The mixture A₂B₂C in a three-dimensional trap, with Coulomb forces

Two bosons A of mass 4, two bosons B of mass 3 and one particle C of mass 3 move in ℝ³, each with p²/2m + ½mx² (ħ = ω = 1). A pair at distance r has V = 0.5/r for AA, V = 1/r for AB, V = 0.5/r for AC, V = 2/r for BB and V = 1/r for BC. E is the ground-state energy.

Bounds, including those on the pairs' levels, are rounded outwards (lower ones down, upper ones up). The gap and its percentage come from the printed numbers.

The total mass is 8 + 6 + 3 = 17. Post's identity makes H − 3/2 a sum of pair terms ½wp² + ½kr² + V, with k = mm′/17 and w = (m + m′)²/(17mm′). Bazley's projection certifies their levels.
pair | number | k | w | √(wk) | first order | level ≥
AA | 1 | 16/17 | 4/17 | 0.4706 | 0.7059 + 0.7979 | 1.3788
AB | 4 | 12/17 | 49/204 | 0.41176 | 0.6176 + 1.4774 | 1.7135
AC | 2 | 12/17 | 49/204 | 0.41176 | 0.6176 + 0.7387 | 1.2357
BB | 1 | 9/17 | 4/17 | 0.3529 | 0.5294 + 2.7640 | 2.2420
BC | 2 | 9/17 | 4/17 | 0.3529 | 0.5294 + 1.3820 | 1.5362
So E ≥ 1.5 + 1.3788 + 4 × 1.7135 + 2 × 1.2357 + 2.2420 + 2 × 1.5362 = 17.5186.

The internal kinetic energy of A₂ and B₂ can be reshared, since any normalized mix of pᵢ − P/N, pⱼ − P′/N′ and two species' relative momentum is conjugate to r, with P and P′ their total momenta. A share s from N bosons of total mass M gives like pairs w = 4s/M, and n unlike pairs √w = Σ√(s(N − 1)²/Mn) + √((M + M′)²/17MM′n). A gives 0.51 (was 8/17) to AA, 0.31 (was 6/17) to AB and 0.18 (was 3/17) to AC; B gives 0.49 (was 8/17) to AB, 0.33 (was 6/17) to BB and 0.18 (was 3/17) to BC (0.80 s to optimize).
pair | w, rounded down | √(wk) | first order | level ≥
AA | 0.51 × 1/2 ≥ 0.25500 | 0.489898 | 0.7348 + 0.7820 | 1.3998
AB | [√(0.31 × 1/32) + √(0.49 × 1/24) + √(49/816)]² ≥ 0.23654 | 0.4086 | 0.6129 + 1.4831 | 1.7104
AC | [√(0.18 × 1/16) + √(121/816)]² ≥ 0.24122 | 0.41264 | 0.6190 + 0.7379 | 1.2366
BB | 0.33 × 2/3 ≥ 0.22000 | 0.34128 | 0.5119 + 2.8108 | 2.2312
BC | [√(0.18 × 1/12) + √(9/68)]² ≥ 0.23646 | 0.3538 | 0.5307 + 1.3803 | 1.5370
Now E ≥ 1.5 + 1.3998 + 4 × 1.7104 + 2 × 1.2366 + 2.2312 + 2 × 1.5370 = 17.5198.

From above take exp(−½Σar²), with a = 0.64 for AA, 0.35 for AB, 0.48 for AC, 0.058 for BB and 0.23 for BC. A pair has ⟨r²⟩ = (3/2)R and ⟨1/r⟩ = 2/√(πR), where R is its resistance in a network of conductances a. Modes within A have stiffness 2 × 0.64 + 2 × 0.35 + 1 × 0.48 = 2.46 and within B have stiffness 2 × 0.35 + 2 × 0.058 + 1 × 0.23 = 1.046. Energies are rounded up.
pair | R | (3/4)a(1/m + 1/m′) | (3/4)kR | ⟨V⟩ | all such pairs
AA | 2/2.46 ≈ 0.8130 | 0.2400 | 0.5739 | 0.6258 | 1.4397
AB | (1/2)/2.46 + (1/2)/1.046 + 1/1.711 ≈ 1.2657 | 0.1532 | 0.6701 | 1.0030 | 7.3052
AC | (1/2)/2.46 + 1/1.30624 ≈ 0.96881 | 0.2100 | 0.5129 | 0.5732 | 2.5922
BB | 2/1.046 ≈ 1.912 | 0.0290 | 0.7592 | 1.6321 | 2.4203
BC | (1/2)/1.046 + 1/1.0295 ≈ 1.4494 | 0.1150 | 0.5755 | 0.9373 | 3.2556
With the centre of mass, E ≤ 18.5130.

So 17.5198 ≤ E ≤ 18.5130. The gap 0.9932 is 11% of the trial state's Σ|⟨V⟩| = 9.29, and resharing gained little. Gaussians of the unrounded widths overshoot the reshared levels by totals of 0.0351 for AA, 0.4115 for AB, 0.0725 for AC, 0.2464 for BB and 0.1963 for BC, leaving 0.0314 for the trial state's extra kinetic energy and rounding.

Scaling every V gives:
V for AB | A's share to AB | Post | reshared | upper
0.2/r | 0.31 | 10.004 | 10.007 | 10.089
4/r | 0.34 | 36.055 | 36.055 | 40.765